Exact dimer ground states of a spin-½ chain with two dimers per cell

Each cell n ∈ ℤ has spins aₙ, bₙ, cₙ and dₙ of length ½ (ħ = 1), in that order. With Tₙ = aₙ + bₙ and Uₙ = cₙ + dₙ,

H = D + λV, D = Σₙ [0.5 Tₙ² + 0.5 Uₙ²], V = Σₙ [dₙ·Uₙ₊₁ + 2 bₙ·Uₙ].

Singlets on these dimers have energy 0. Bracket the range −λ₋ ≤ λ ≤ λ₊ in which no state is lower.

Bounds are rounded outwards (lower ones down, upper ones up), but values after ≈ are rounded to the nearest. Percentages come from the printed bounds.

If C is a spin, or a sum of spins, outside a dimer of total spin T, and has length at most ℓ, then −r T²/2 ≤ C·T ≤ ℓ T²/2, with r = 1 for ℓ = ½ and ℓ + 1 otherwise, the triplet being the worst case. H ≥ 0 as long as each dimer's term in D pays for its terms in λV.

For λ > 0, the terms of V, grouped by dimer, obey (dₙ₋₁ + bₙ)·Uₙ + bₙ·Uₙ ≥ −(2 + 1) Uₙ²/2, so λ₊ ≥ 1/3. H is also the sum of the translates of

0.5 T₂² + 0.5 U₂² + λ[d₁·U₂ + 2 b₂·U₂],

which on d₁…d₂ first turns negative at |λ| = 0.5147 for total spin ½ and 0.9302 for 3/2 (and no sooner for any other), so λ₊ ≥ 0.514.

Any state with ⟨λV⟩ < 0 wins once |λ| > ⟨D⟩/|⟨V⟩|. Trial states that gained little or nothing are left out. As a product state that repeats every two cells, couple a₁ + c₁ (spin 1) with b₁ to total spin ½, pointing up, so that, for example, ⟨a₁·b₁⟩ = −1/2, ⟨aᶻ₁⟩ = 1/3 and ⟨bᶻ₁⟩ = −1/6; likewise a₂ + d₂ with b₂, pointing down; couple d₁ with c₂ to a singlet, so that ⟨d₁·c₂⟩ = −3/4. Per cell this has ⟨D⟩ = 1 and ⟨V⟩ = −103/72, so λ₊ ≤ 72/103 ≈ 0.6990. The best state of a finite run, with singlets elsewhere, gives λ₊ ≤ 0.6683 on c₁…d₂ (total spin 1), 0.6102 on a₁…d₂ (1), 0.5921 on c₁…d₃ (1) and 0.5826 on a₁…d₃ (1). Matrix-product states of bond dimension χ give λ₊ ≤ 1.2781/2.2050 ≤ 0.5797 (χ = 4), 1.0290/1.8676 ≤ 0.551 (χ = 8) and 0.9494/1.7298 ≤ 0.5489 (χ = 16). Sharing each term among its copies in a cluster, equally or optimally, gives these lower bounds on λ₊:

best cluster tried of each length | equal shares | optimized | short of 0.5489 by | time
d₁…d₂ | 0.514 | 0.514 | 6.4% | 0.02 s
d₁…a₃ | 0.514 | 0.514 | 6.4% | 0.02 s
b₁…d₂ | 0.443 | 0.514 | 6.4% | 0.03 s
a₁…d₂ | 0.480 | 0.523 | 4.7% | 0.05 s
d₁…d₃ | 0.514 | 0.533 | 2.9% | 0.07 s
d₁…a₄ | 0.514 | 0.533 | 2.9% | 0.2 s
b₁…d₃ | 0.481 | 0.533 | 2.9% | 0.7 s
a₁…d₃ | 0.5039 | 0.537 | 2.2% | 4 s

So 0.537 ≤ λ₊ ≤ 0.5489. The lower bound comes from the row a₁…d₃, and the upper from the state with χ = 16, by separate certificates that are not printed.

For λ < 0, the terms of −V, grouped by dimer, obey −(dₙ₋₁ + bₙ)·Uₙ − bₙ·Uₙ ≥ −(1 + 1/2) Uₙ²/2, so λ₋ ≥ 2/3. H is also the sum of the translates of

0.5 T₂² + 0.5 U₂² + λ[d₁·U₂ + 2 b₂·U₂],

which on d₁…d₂ first turns negative at |λ| = 5.1813 for total spin ½, 0.8498 for 3/2 and 1.3333 for 5/2, so λ₋ ≥ 0.849.

As a product state that repeats every cell, couple b₁ + c₁ (spin 1) with a₁ to total spin ½, pointing up, so that, for example, ⟨a₁·b₁⟩ = −1/2, ⟨bᶻ₁⟩ = 1/3 and ⟨aᶻ₁⟩ = −1/6; point d₁ up. Per cell this has ⟨D⟩ = 7/6 and ⟨V⟩ = 5/4, so λ₋ ≤ 14/15 ≈ 0.9333. Finite runs give λ₋ ≤ 0.9104 on c₁…d₃ (total spin 1) and 0.9007 on a₁…d₃ (1). Matrix-product states give λ₋ ≤ 1.2173/1.4101 ≤ 0.8633 (χ = 4) and 1.1917/1.3848 ≤ 0.8606 (χ = 8). Clusters give these lower bounds on λ₋:

best cluster tried of each length | equal shares | optimized | short of 0.8606 by | time
d₁…d₂ | 0.849 | 0.849 | 1.3% | 0.02 s
d₁…a₃ | 0.849 | 0.849 | 1.3% | 0.02 s
d₁…b₃ | 0.771 | 0.849 | 1.3% | 0.03 s
a₁…d₂ | 0.725 | 0.8537 | 0.80% | 0.05 s
d₁…d₃ | 0.849 | 0.8559 | 0.55% | 0.08 s
d₁…a₄ | 0.849 | 0.8559 | 0.55% | 0.1 s
b₁…d₃ | 0.8019 | 0.8559 | 0.55% | 0.5 s
a₁…d₃ | 0.775 | 0.8573 | 0.38% | 3 s

So 0.8573 ≤ λ₋ ≤ 0.8606. The lower bound comes from the row a₁…d₃, and the upper from the state with χ = 8, by separate certificates that are not printed.